Randomly cut springs in a harmonic sawtooth chain: the zero-point energy

Atoms of mass 1 (A) and 1/4 (B) on the infinite sawtooth chain (a base chain of A sites, with a tip B joined to both ends of each base bond) have one displacement x each. An A site (1/2 of all) has 2 tip bonds and 2 base bonds, and a B site has 2 tip bonds. A bond costs ½K(x_i − x_j)², with K = 1 (tip) and 1 (base), and each site has a tether x². Independently, with probability 3/4, each tip bond is removed.
Bound the quantum ground-state energy per atom, e, with ħ = 1.

Bounds and ranges, including those in percent, are rounded outwards (lower ends down, upper ends up). Gaps and other percentages come from the printed bounds.

Let ξ = 1 or 0 be the factor on a tip bond's stiffness, so that ξ_k = ⟨ξᵏ⟩ = 1/4 for every k ≥ 1. With D the force-constant matrix in mass-weighted coordinates, e = ½ tr √D per atom. This is 1.588639 to 1.588640 if every ξ = 1, and 1.198778 to 1.198779 if every ξ = 0. It is jointly concave in the ξ's and, as a trace norm, jointly convex in their square roots. By Jensen's inequality, the uniform crystal with ξ = 1/4 gives e ≤ 1.3119, and that with ξ = 1/16 = ⟨√ξ⟩² gives e ≥ 1.2285. Raising one ξ lowers D^(−1/2), and with it the slope of e in any other, so e is also concave in the probability. Two pure domains thus give e ≥ 1/4 × 1.588639 + 3/4 × 1.198778 ≥ 1.2962.

At most μ₀ = 1 mode per atom can have ω > 0. The moments μ_k = tr Dᵏ per atom are sums over closed walks on the springs. Staying on one has the weight K(1/m_i + 1/m_j), and stepping to another at the same atom ±K/m (a tether is a spring with one end fixed). Using one tip bond j times brings a factor ξ_j:
μ₁ = 6 + 5ξ₁ = 29/4
μ₂ = 41 + 72ξ₁ + 25ξ₂ + 17ξ₁² = 1061/16
μ₃ = 300 + 822ξ₁ + 540ξ₂ + 384ξ₁² + 125ξ₃ + 255ξ₁ξ₂ = 11387/16
μ₄ = 2275 + 8544ξ₁ + 8072ξ₂ + 6000ξ₁² + 3600ξ₃ + 7568ξ₁ξ₂ − 32ξ₁³ + 625ξ₄ + 1700ξ₁ξ₃ + 1107ξ₂² + 64ξ₁²ξ₂ = 136147/16

Now 2e sums ω over the modes, and μ_k sums ω²ᵏ. By Hölder's inequality, e ≤ ½√(μ₀μ₁) ≤ 1.3463 and e ≥ ½√(μ₁³/μ₂) ≥ 1.1986. Polynomials that are nonnegative for ω ≥ 0 and have no odd power beyond ω, summed over the modes, do better:
(ω − 2)²(ω − 4)²(ω² + 12ω + 44) = ω⁶ − 48ω⁴ + 1200ω² − 3456ω + 2816 ≥ 0, so 6912e ≤ 2816μ₀ + 1200μ₁ − 48μ₂ + μ₃, or e ≤ 1.3086.
ω(ω − 3)⁴(ω³ + 12ω² + 52.2ω + 86.4) = ω⁸ − 37.8ω⁶ + 567ω⁴ − 5103ω² + 6998.4ω ≥ 0, so 13996.8e ≥ 5103μ₁ − 567μ₂ + 37.8μ₃ − μ₄, or e ≥ 1.2710.

Such polynomials with n double roots need the moments up to μ_2n, and the best roots are Gauss nodes. The moments are exact, from an expansion in the fluctuations of ξ with the listed number of terms.
n | μ_2n/μ_(2n−1) | terms | e ≥ | e ≤ | gap/upper bound | seconds from n − 1 to n
2 | 12.0 | 54 | 1.2816 | 1.3054 | 1.8% | 0.002
3 | 13.6 | 148 | 1.2963 | 1.3019 | 0.43% | 0.002
4 | 14.6 | 402 | 1.30054 | 1.30137 | 0.064% | 0.003
5 | 15.3 | 968 | 1.301210 | 1.301296 | 0.0066% | 0.004
6 | 15.8 | 2355 | 1.301264 | 1.301291 | 0.0021% | 0.008
7 | 16.1 | 5347 | 1.301285 | 1.301290 | 0.00038% | 0.02
In all, 1.301285 ≤ e ≤ 1.301290.

The random mixture lies 0.388% to 0.390% above two pure domains. At other probabilities, with n = 14:
probability | μ₁ | μ₂ | e ≥ | e ≤ | excess over domains
0.1 | 10.5 | 142.07 | 1.552063 | 1.552064 | 0.155% to 0.156%
0.25 | 9.75 | 123.3125 | 1.496200 | 1.496201 | 0.336% to 0.338%
0.5 | 8.5 | 93.75 | 1.400422 | 1.400423 | 0.481% to 0.482%
0.9 | 6.5 | 50.87 | 1.240189 | 1.240190 | 0.195% to 0.196%